A lower bound worked in full for CSO with C–S–O at 90°, (4e, 3o)

The model geometry is linear, with these bond lengths in Å: C–S 1.54; S–O 1.48. From there the angle C–S–O is set to 90°. H is the Coulomb Hamiltonian of 4 electrons in the 3 natural orbitals of a ¹A′ CASSCF/cc-pVDZ solution, with 13 inner orbitals (12 a′, 1 a″) kept full.

Orbitals (Cs labels; main atomic weights):
1 (a″): π(S–O); O 2p 81%, S 3p 17%
2 (a″): π(C–S); C 2p 44%, S 3p 44%
3 (a″): π*(C–S); C 2p 54%, S 3p 39%

With E_pq = Σ_σ a†_pσ a_qσ, and leaving out the constant energy of the nuclei and inner orbitals, H = Σ h_pq E_pq + ½ Σ (pq|rs)(E_pq E_rs − δ_qr E_ps). The integrals below, rounded to whole millihartrees (mEh), define this finite model, whose lower bounds say nothing about the continuum. Those not related to them by permutation symmetry are zero.
h₁₁ = −1826, h₂₂ = −1459, h₃₃ = −1207, h₁₂ = 9, h₁₃ = −45, h₂₃ = −78
(11|11) = 638, (22|22) = 416, (33|33) = 439, (11|22) = 332, (11|33) = 312, (22|33) = 414
(12|12) = 53, (13|13) = 36, (23|23) = 122
(11|12) = 97, (11|13) = 70, (11|23) = 68, (12|13) = 41, (12|22) = −26, (12|23) = 3, (12|33) = −29, (13|22) = −12, (13|23) = −13, (13|33) = −18, (22|23) = −25, (23|33) = −46

Enclose its lowest singlet energy E by a trial state and a certificate short enough to check.

Energy bounds are rounded outwards (lower ones down, upper ones up), and floors on eigenvalues are rounded down. Gaps come from the printed energies.

The determinant Φ with occupations |220⟩ has E₀ = 2h₁₁ + 2h₂₂ + (11|11) + (22|22) + 4(11|22) − 2(12|12) = −4294. These orthogonal functions have its spin:
E₃₂²Φ/2, with coupling to Φ (23|23) = 122, lies −2h₂₂ + 2h₃₃ − (22|22) + (33|33) − 4(11|22) + 4(11|33) + 2(12|12) − 2(13|13) = 481 above it
On Φ and these, H − E₀ has the lower triangle [0; 122, 481]. The coefficients 1, −0.24 give E ≤ −4294 − 30.8544/1.0576 ≤ −4323.17. Full CI, which is numerically exact, gives E ≤ −4323.586, so the correlation energy E₀ − E is 29.586 mEh.

On 4 electrons, H is a sum over pairs of K = (h + h′)/3 + v, where h and h′ act on the pair's two electrons and v is their repulsion. A singlet has on average 3 singlet and 3 triplet pairs. Each costs at least K's lowest eigenvalue for its spin (the D condition). The normalized pair 11 has 2×(−1826)/3 + 638 = −579.3, and 12 has (−1826 − 1459)/3 + 332 ± 53. Here are K's blocks, as rounded lower triangles, each with a floor on its eigenvalues that was proved by exact elimination.
Singlet 11, 12, 13, 22, 23, 33: [−579.3; 141.4, −710.0; 77.8, 83.0, −663.0; 53.0, −32.5, 4.2, −556.7; 58.0, −24.0, −39.0, −72.1, −352.7; 36.0, −18.4, −46.7, 122.0, −101.8, −365.7] ≥ −825.7
Triplet 12, 13, 23: [−816.0; 1.0, −735.0; 30.0, −13.0, −596.7] ≥ −820.2
So E ≥ −3×825.7 − 3×820.2 = −4937.7, a gap of 2076% of the correlation energy.

Holes give the Q condition. The full shell has the Fock elements F₁₁ = −1826 + 638 + 2×332 − 53 + 2×312 − 36 = 11, F₂₂ = −1459 + 416 + 2×332 − 53 + 2×414 − 122 = 274, F₃₃ = −1207 + 439 + 2×312 − 36 + 2×414 − 122 = 526, F₁₂ = 35, F₁₃ = −20 and F₂₃ = −54, and the energy tr(h + F) = −3681. Its 2 holes have −F for h and the same repulsion, and form one singlet pair.
Singlet 11, 12, 13, 22, 23, 33: [616.00; 87.68, 100.00; 127.28, 163.00, −189.00; 53.00, −86.27, 4.24, −132.00; 57.98, 11.00, −77.00, 41.01, −264.00; 36.00, −18.38, 2.83, 122.00, 11.31, −613.00] ≥ −642.59
So E ≥ −3681 − 642.59 = −4323.59, which is exact but for rounding, since any state of one pair is allowed.